A Landau-level droplet of five spin-polarized fermions at L = 31 with Gaussian repulsion: bounds from smaller clusters

Five spin-polarized fermions in the plane are restricted to one Landau level, with orbitals of angular momentum 0, 1, 2, … and total angular momentum L = 31, which leaves 221 states. A pair of relative angular momentum m (odd) has the energy V_m = (9/10)^m, as for a Gaussian potential in the lowest level. Bound the least interaction energy E.

Bounds are rounded outwards (lower ones down, upper ones up), the certificate's constant down, and the first term of each S(x) up. Gaps come from the printed numbers.

The energy is Σ V_m n_m, where n_m ≥ 0 is the mean number of pairs with that m, so conditions on the n_m bound it from below. The m of the 10 pairs sum to 5/2 times the part of L that isn't in the centre of mass, so Σ m n_m ≤ 5·31/2 = 77.5, a mean m ≤ 31/4. The optimum, on the convex hull of V_m, is n₇ = 6.25 and n₉ = 3.75, with V₇ ≈ 0.4783 and V₉ ≈ 0.3874, so E ≥ 6.25·0.4783 + 3.75·0.3874 → 4.44.

The guiding-centre structure factor at wave number √x is a mean square. Averaged over directions, that says S(x) = 2.5 exp(x/2) + Σ n_m L_m(x) ≥ 0, with Laguerre's L_m. With the first term rounded up, that optimum has S(0.4) ≈ 3.06 + 6.25·(−0.458) + 3.75·(−0.492) ≈ −1.6. Imposing it at 19 points up to x = 5 gives 4.70, at n₁ ≈ 1.60, n₃ ≈ 0.166, n₉ ≈ 7.61 and n₁₁ ≈ 0.632 (rounded afterwards). The rounded certificate is V_m ≥ 0.8467 − 0.0417 m + 0.166 L_m(0.4) + 0.00234 L_m(3) for m = 1, 3, …, 31, so E ≥ 10·0.8467 − 0.0417·77.5 − 0.166·3.06 − 0.00234·11.21 ≥ 4.70.

Clusters give another bound. Let e_k(M) be the least energy of k particles with angular momentum M. Any k of the five have the same energy per pair as the whole, and a mean internal M ≤ 31(k − 1)/4, so the lower convex hull of e_k over all M ≤ 31 bounds that energy. Only M near the mean are listed, but the hull also takes in the others, bounded by diagonalization or by the hull for k − 1.
k = 3, mean M ≤ 31/2: for M = 11 to 20, e₃ ≥ 1.7532, 1.6209, 1.6209, 1.5152, 1.3897, 1.3897, 1.3093, 1.1914, 1.1914, 1.1313. The hull rests on M = 15 and 18, so E ≥ (10/3)·[(5/6)·1.3897 + (1/6)·1.1914] ≥ 4.52.
k = 4, mean M ≤ 93/4: for M = 19 to 28, e₄ ≥ 3.2917, 3.1792, 3.068, 2.9384, 2.9278, 2.8208, 2.7197, 2.5977, 2.5977, 2.5064. The hull rests on M = 22 and 26, so E ≥ (10/6)·[(11/16)·2.9384 + (5/16)·2.5977] ≥ 4.71.

From above, the best single configuration, in the orbitals 1, 6, 7, 8, 9, has n₁, n₃, …, n₁₅ ≈ 1.44, 1.59, 1.33, 1.81, 0.82, 0.70, 0.98, 0.96 and, from all its unrounded n_m, E ≤ 5.16. Diagonalization gives 1.06, 1.16, 1.39, 2.28, 1.27, 0.87, 0.84, 0.64 and E ≤ 4.91.
bound | largest matrix | E ≥ | gap/4.91 | time
pairs | 1 | 4.44 | 9.6% | –
pairs and S(x) | 1 | 4.70 | 4.3% | 7 ms
k = 3 | 33 | 4.52 | 7.9% | 20 ms
k = 4 | 185 | 4.71 | 4.1% | 50 ms

For L = 28 to 33, the best of these methods, rerun at each L, put E in [5.06, 5.20], [4.93, 5.10], [4.82, 4.95], [4.71, 4.91], [4.61, 4.80], [4.50, 4.68].